One qubit and one mode with anisotropic coupling

With Pauli matrices X, Y, Z and an untruncated oscillator a, in units of a's quantum,
H = 0.25Z + a†a + [(1.5X − 0.75iY)a† + h.c.].
Bound the ground energy E from below, by sums of squares and by constraints on the ground state's moments.

Bounds are rounded outwards (lower ones down, upper ones up). Gaps and percentages come from the printed numbers, unless stated otherwise.

H is real and commutes with Z(−1)^(a†a). A Ritz state with up to 16 quanta gives E ≤ −2.34029, which is S ≈ 2.09 below the uncoupled level at −0.250. Dropping the square A†A with A = 1.5X − 0.75iY + a leaves −2.8125 − 2Z, so E ≥ −4.8125, a gap of 1.2 S.

Any other squares A†A may be dropped too, if what remains acts on the qubit alone. Letting A combine a, a† and qubit operators of the same symmetry gives −3.1462, closing 67% of that gap. Further terms in A, the best pair first:
Za and Za†: −2.4837, 94% closed.

Rounded, such a certificate is H = R + Σ Qᵢⱼvᵢ†vⱼ, with Q positive semidefinite and given by its lower triangle:
v = (X, iY, a, a†, Za, Za†),
Q = [1.16; −0.02, 1.16; 0.57, −0.2, 0.39; 0.18, 0.18, 0, 0.11; −0.19, 0.57, −0.11, 0, 0.39; 0.18, 0.18, 0, 0.11, 0, 0.11].
Expanding reproduces H's terms with oscillators, here up to adjoints:
Xa: 0.57 + 0.18 + 0.57 + 0.18 = 1.5
iYa: 0.19 + 0.18 + 0.2 + 0.18 = 0.75
a†a: 0.39 + 0.11 + 0.39 + 0.11 = 1
Za†a: −2·0.11 + 2·0.11 = 0
What remains is R = −2.54 − 0.01Z, whose lowest eigenvalue gives E ≥ −2.55. This short version closes 92% of the first gap.

Allowing every A that is linear in the oscillator is the same as minimizing ⟨H⟩ over moments of degree 2 with all ⟨A†A⟩ ≥ 0, and gives −2.4837. An eigenstate also has ⟨[H, O]⟩ = 0, which that optimum violates. For example, with shares from unrounded bounds:
[H, Xa] = −1.5 − 0.75Z − Xa + 0.5iYa + 1.5(Za² − Za†a) has the mean 0.54. Imposed alone, it closes 64% of what is left.
[H, iYa] = −0.75 − 1.5Z + 0.5Xa − iYa − 3(Za² + Za†a) has the mean −0.54. Imposed alone, it closes 2.2% of what is left.
A ground state has ⟨O†[H, O]⟩ ≥ 0 as well, since O cannot lower its energy. One case limits the fourth moment:
O = a²: ⟨3Xa†²a − 1.5iYa†²a + 2a†²a²⟩ ≤ 0.

In the table O runs over the products whose commutator fits the degree, and ⟨Oᵢ†[H, Oⱼ]⟩ is a positive matrix.
constraints | moments | lower bound | gap/S | time
degree 2: squares | 7 | −2.4837 | 0.069 | 10 ms
and [H, O] | 7 | −2.3852 | 0.021 | 10 ms
and O†[H, O] | 7 | −2.3852 | 0.021 | 20 ms
degree 4: squares alone | 17 | −2.4837 | 0.069 | 30 ms
and O†[H, O] for O = a² | 17 | −2.3794 | 0.019 | 20 ms
and [H, O] | 17 | −2.3495 | 0.0044 | 20 ms
and O†[H, O] | 17 | −2.34076 | 2.2e-4 | 30 ms
Squares of degree 4 alone gain nothing, as their quartic terms cannot cancel. The solver's residuals are bounded with the ground state's ‖aᵏψ‖ ≤ 2.25ᵏ, which follows from taking those powers for O. Maximizing ⟨H⟩ under the last row's constraints gives E ≤ −2.311 with no trial state.

With ⟨H⟩ held below the Ritz bound, the sixth row encloses these moments of the equal mixture of ground states:
moment | first row's optimum (uncertified) | proved
⟨Z⟩ | 0.055 | [0.00, 0.05]
⟨Xa⟩ | −1.425 | [−1.42, −1.30]
⟨iYa⟩ | −0.175 | [−0.15, −0.10]
⟨a²⟩ | 2.007 | [1.86, 2.05]
⟨a†a⟩ | 2.040 | [1.78, 2.08]